Order of two Bloch levels at k = (1, 0) in a centred rectangular lattice with plane group cm

A particle in the infinite continuum has H = −∇² + V, with

V = −0.6 C₁ + 0.3 C₂
C₁ = cos x cos y
C₂ = sin 2y

The coordinates are the phases bᵢ·r of the conventional cell's reciprocal basis, so ∇² = ∂x² + 2∂y², with energies in units of ħ²b₁²/2m. Reciprocal vectors G = (h, j) have integer entries with h + j even, and |G|² = h² + 2j².

At Bloch vector k = (1, 0), sector A is odd under (x, y) → (−x, y). Sector B is even under (−x, y). Bound their lowest levels, E_A and E_B, and Δ = E_B − E_A.

Bounds are rounded outwards (lower ones down, upper ones up). Percentages, and bounds on Δ for this V, come from the printed numbers.

Term by term V ≥ −(0.6×1 + 0.3×1) = −0.9, and subdividing the cell proves V ≥ v = −0.78.

Sector A has symmetrized waves of kinetic energy 1, 6, 6, …, of which eight are needed.

function | kinetic energy t | mean square
f₁ = sin x | 1 | 1/2
f₂ = sin 2x sin y | 6 | 1/4
f₃ = sin 2x cos y | 6 | 1/4
f₄ = sin 3x | 9 | 1/2
f₅ = sin x sin 2y | 9 | 1/4
f₆ = sin x cos 2y | 9 | 1/4
f₇ = sin 3x cos 2y | 17 | 1/4
f₈ = sin 2x sin 3y | 22 | 1/4

C₁f₁ = (1/2) f₃
C₂f₁ = f₅
Vf₁ = −0.3 f₃ + 0.3 f₅
C₁f₃ = (1/4) f₁ + (1/4) f₄ + (1/4) f₆ + (1/4) f₇
C₂f₃ = (1/2) f₂ + (1/2) f₈
Vf₃ = −0.15 f₁ + 0.15 f₂ − 0.15 f₄ − 0.15 f₆ − 0.15 f₇ + 0.15 f₈

So f₁ has energy θ = 1, and squared couplings (after normalization) w₃ = 0.3²/2 = 0.045 and w₅ = 0.3²/2 = 0.045. Orthogonal to f₁ and f₃, H ≥ t + v ≥ 6 − 0.78 = 5.22. So E = 0.9847 is a lower bound if the Schur complement of H − E on f₁ and f₃ is nonnegative. Each other function lowers that by at most the product of its couplings over t + v − E, which leaves 1/2 × [[a, b], [b, c]], with
a = 0.0153 − 0.045/7.2353 ≥ 0.00908
c = 2.50765 − 0.01125/4.2353 − 0.03375/7.2353 − 0.01125/15.2353 − 0.01125/20.2353 ≥ 2.49903
b = −0.15
As a > 0 and ac ≥ b², E_A ≥ 0.9847. From above, f₁ + u f₃ has energy (1 − 0.3 u + 3 u²)/(1 + 0.5 u²), and u = 0.06 gives E_A ≤ 0.9911.

Sector B starts at t = 1, 2, 2, …, of which seven are needed.

function | t | mean square
g₁ = cos x | 1 | 1/2
g₂ = cos y | 2 | 1/2
g₃ = sin y | 2 | 1/2
g₄ = cos 2x cos y | 6 | 1/4
g₅ = cos x cos 2y | 9 | 1/4
g₆ = cos x sin 2y | 9 | 1/4
g₇ = sin 3y | 18 | 1/2

C₁g₁ = (1/2) g₂ + (1/2) g₄
C₂g₁ = g₆
Vg₁ = −0.3 g₂ − 0.3 g₄ + 0.3 g₆
C₁g₂ = (1/2) g₁ + (1/2) g₅
C₂g₂ = (1/2) g₃ + (1/2) g₇
Vg₂ = −0.3 g₁ + 0.15 g₃ − 0.3 g₅ + 0.15 g₇

Here θ = 1, and w₂ = 0.3² = 0.09, w₄ = 0.3²/2 = 0.045 and w₆ = 0.3²/2 = 0.045. Keeping g₁ and g₂, with E = 0.895 below 2 − 0.78:
a = 0.105 − 0.045/4.325 − 0.045/7.325 ≥ 0.0884
c = 1.105 − 0.0225/0.325 − 0.045/7.325 − 0.0225/16.325 ≥ 1.0282
b = −0.3
As a > 0 and ac ≥ b², E_B ≥ 0.895. From above, g₁ + u g₂ has energy (1 − 0.6 u + 2 u²)/(1 + u²), and u = 0.28 gives E_B ≤ 0.917.

So far −0.0961 ≤ Δ ≤ −0.0677, which already puts B lower. Now let P project on a sector's n functions of least kinetic energy, listed above or not. Ritz's upper bound ignores the rest. Schur's lower bound keeps the couplings to them, but lowers V to −0.78 among them. Aronszajn's lowers W = V + 0.78 ≥ 0 to WP(PWP)⁻¹PW, and also bounds the second level, which Temple's inequality needs.

sector | n | Ritz (upper) | Schur | Aronszajn | Temple | (upper − best lower)/splitting | time
A | 1 | 1.000 | 0.983 | 0.983 | 0.978 | 20% | 3 ms
A | 3 | 0.9911 | 0.9847 | 0.9848 | 0.9816 | 7.5% | 3 ms
A | 8 | 0.9853726 | 0.9853667 | 0.9853668 | 0.9853472 | 0.0069% | 3 ms
A | 19 | 0.98536700 | 0.98536699 | 0.98536699 | 0.98536698 | 1.2×10⁻⁵% | 4 ms
B | 1 | 1.00 | 0.77 | 0.81 | 0.18 | 225% | 4 ms
B | 3 | 0.916 | 0.899 | 0.899 | 0.821 | 20% | 3 ms
B | 8 | 0.90114 | 0.90099 | 0.90099 | 0.89880 | 0.18% | 4 ms
B | 21 | 0.90100407 | 0.90100405 | 0.90100405 | 0.90100384 | 2.4×10⁻⁵% | 4 ms

Hence −0.08436295 ≤ Δ ≤ −0.08436292, and B is lower. Among all the levels at this k (uncertified), E_A is band 2 and E_B is band 1.

First-order perturbation theory gives Δ = 0, missing the splitting. Second order gives 1 − 0.045/5 − 0.045/8 ≈ 0.985375 for A, which is provably too high, by about 0.0095% of |Δ|. For B it gives 1 − 0.09/1 − 0.045/5 − 0.045/8 ≈ 0.895375, which is provably too low, by about 6.7% of |Δ|.

By Hellmann–Feynman, ⟨C⟩ is a level's slope in that term's amplitude. Every term has mean 0 in f₁ and g₁. The means in the converged states are uncertified, and the last column is proved.

term | mean in state A | in state B | Δ without the term
C₁ | 0.03 | 0.29 | [−0.000001, 0.000001]
C₂ | −0.04 | −0.05 | [−0.0828, −0.0827]